A moment bootstrap for the attractive Hubbard model on the square lattice at n = 7/8

Spin-½ electrons move on an infinite two-dimensional lattice. The bond vectors, in the lattice basis, are (1,0), (0,1). Each site has four bonds.

  H = −Σ_bonds t T_ij + Σ_sites U d_i,

with T_ij = Σ_σ (c†_iσ c_jσ + h.c.), n_i = n_i↑ + n_i↓ and d_i = n_i↑ n_i↓. Here t = 1 and U = −1. There are n = 7/8 electrons per site, and e is the ground-state energy per site. Which families of operators raise the lower bound on e most?

Bounds on e are rounded outwards (lower ones down, upper ones up). Gaps and percentages come from the rounded bounds.

For any operators O_a, the matrix ⟨O_a† O_b⟩ is positive semidefinite. The expectation values (moments) of a ground state averaged over the symmetries of H obey this. So the least energy of all symmetric moments that do, and that have the given density, is a lower bound, which a sum of squares certifies. Sites are named by position, so 10 is the site at (1,0). The equation of motion
  [c↑(11), H] = −[c↑(01) + c↑(10) + c↑(12) + c↑(21)] − n↓(11) c↑(11)
suggests which O to try.

Positive density matrices on single bonds, kept throughout, give e ≥ −3.72558. At that optimum the amplitudes g = ⟨c†_i↑ c_j↑⟩ around a site have Σg² = 4 × 0.43665² ≈ 0.763, above Pauli's limit ⟨n↑⟩(1 − ⟨n↑⟩) = 0.438 × 0.562 ≈ 0.246. Operators are taken from windows: those of radius 0 to 3, counted in bonds, around the sites 00 01 10 hold 3, 10, 21 and 36 sites. Taking as O every c_i and c†_i in the largest window gives −2.07452. That optimum has Σg² = 4 × 0.208² ≈ 0.173. The site is empty, spin up, spin down or doubly occupied with probabilities 0.536, 0.0265, 0.0265 and 0.411, for which Cauchy–Schwarz allows 0.0265(√0.536 + √0.411)² ≈ 0.050, so no state has these moments. Adding b_iσ = (2n_i,−σ − 1)c_iσ gives −1.88172. With windows of radius 0, 1, 2 and 3 this bound is −3.00803, −1.98561, −1.91040 and −1.88172.

Upper bounds come from trial states. Uncorrelated sites, filled at random so as to minimize just the on-site terms, have energy −0.4375. A BCS state (on-site pair amplitudes up to 0.03) gives e ≤ −1.79917. Separate strips holding 7/8 of the bonds, in matrix-product states of bond dimension 50, give e ≤ −1.61036. A gap is the distance from a lower bound to −1.79917, relative to the energy −0.4375 + 1.79917 = 1.36167 gained over the uncorrelated sites.

Each round now tries every remaining family and keeps the best. One-site operators fill the window of radius 2, and the others that of radius 1, which has 12 bonds. Here a pair i, j is a bond; l is two bonds from i; ñ_i = n_i − 1; S is the spin. Adjoints and all spin components are included. The 4-site ρ is the density matrix of the sites 00 01 10 11. A ground state also has ⟨[H, O]⟩ = 0, which is tried for number-conserving O of low degree whose equation needs no new moments. Each entry is the rise of the rounded lower bound, in percent of the distance 0.08255 from −1.88172 to the upper bound, and 0 stands for anything under 0.05.
family | new moments at first | round 1 | round 2 | round 3 | round 4 | round 5 | round 6
{n_i, n_i², S_i, c†_i c_j} | 132 | 0 | 0 | 0 | 0 | 0 | 0
{c_i c_i, c_i c_j} | 48 | 0 | 0 | 0 | 0 | 0 | 0
ñ_i c_j | 111 | 0.8 | 0.8 | 0.4 | 0.2 | 0.2 | 0.5
S_i c_j | 137 | 1.2 | 1.4 | 0.8 | kept | kept | kept
c†_i c_j c_j | 111 | 0.2 | 0.3 | 0.2 | 0.1 | 0.2 | kept
S_i S_j | 30 | 0 | 0 | 0 | 0 | 0 | 0
ñ_i ñ_j | 13 | 0 | 0 | 0 | 0 | 0 | 0
S_i b_j | 137 | 1.0 | 2.8 | kept | kept | kept | kept
S_i c_l | 249 | 3.2 | kept | kept | kept | kept | kept
S_i S_l | 57 | 0 | 0 | 0 | 0 | 0 | 0
4-site ρ | 162 | 0 | 0.1 | 0.1 | 0.3 | kept | kept
⟨[H, O]⟩ = 0 | 0 | no equations | no equations | no equations | no equations | no equations | 0.2
Once S_i c_l is in, the gain from S_i b_j grows from 1.0% to 2.8%.

In the ladder each row adds to those above it. The last columns are some uncertified means at one optimum. Sums and limits use their unrounded values.
added | moments | largest matrix | seconds for this solve alone | lower bound | gap | d_i | T_ij | S_i·S_j | Σg² | its Cauchy–Schwarz limit
bonds only | 10 | 4 | <0.1 | −3.72558 | 141% | 0.232 | 1.747 | −0.308 | 0.763 | 0.239
c_i | 32 | 36 | <0.1 | −2.07452 | 20% | 0.411 | 0.832 | −0.039 | 0.173 | 0.050
b_i | 76 | 72 | 0.1 | −1.88172 | 6.1% | 0.244 | 0.819 | −0.113 | 0.168 | 0.235
S_i c_l | 325 | 106 | 0.6 | −1.87910 | 5.9% | 0.239 | 0.820 | −0.119 | 0.168 | 0.237
S_i b_j | 593 | 130 | 2 | −1.87677 | 5.7% | 0.234 | 0.821 | −0.052 | 0.169 | 0.239
S_i c_j | 897 | 154 | 5 | −1.87613 | 5.7% | 0.233 | 0.822 | −0.052 | 0.169 | 0.239
4-site ρ | 1032 | 154 | 7 | −1.87587 | 5.6% | 0.233 | 0.822 | −0.053 | 0.169 | 0.239
c†_i c_j c_j | 1270 | 178 | 9 | −1.87569 | 5.6% | 0.232 | 0.822 | −0.053 | 0.169 | 0.239
ñ_i c_j | 1549 | 202 | 13 | −1.87530 | 5.6% | 0.231 | 0.822 | −0.054 | 0.169 | 0.240
all the others at once | 1953 | 202 | 18 | −1.87347 | 5.5% | 0.224 | 0.825 | −0.057 | 0.170 | 0.242
A spin with four neighbours has Σ_j S_i·S_j ≥ −1.5. In the row 'c_i', a site holds a spin with probability 0.053, which allows −0.080, yet the sum is −0.158. The later rows respect this to 0.01.

From the bound −1.87530 after round 6, leaving out c_i costs 0.22929; b_i costs 0.04485; S_i c_l costs 0.00356; S_i b_j costs 0.00068; S_i c_j costs 0.00059; c†_i c_j c_j costs 0.00039; ñ_i c_j costs 0.00039; 4-site ρ costs 0.00020.

The gap 0.07430 of the best bound splits among the terms of H by the difference of their uncertified means:
term | coefficient per site | mean in the bound | in the best trial state | part of the gap
d_i | −1 | 0.22425 | 0.19254 | 0.0317
T_ij | −2 | 0.82461 | 0.80332 | 0.0426

Result: −1.87347 ≤ e ≤ −1.79917, a gap of 5.5%.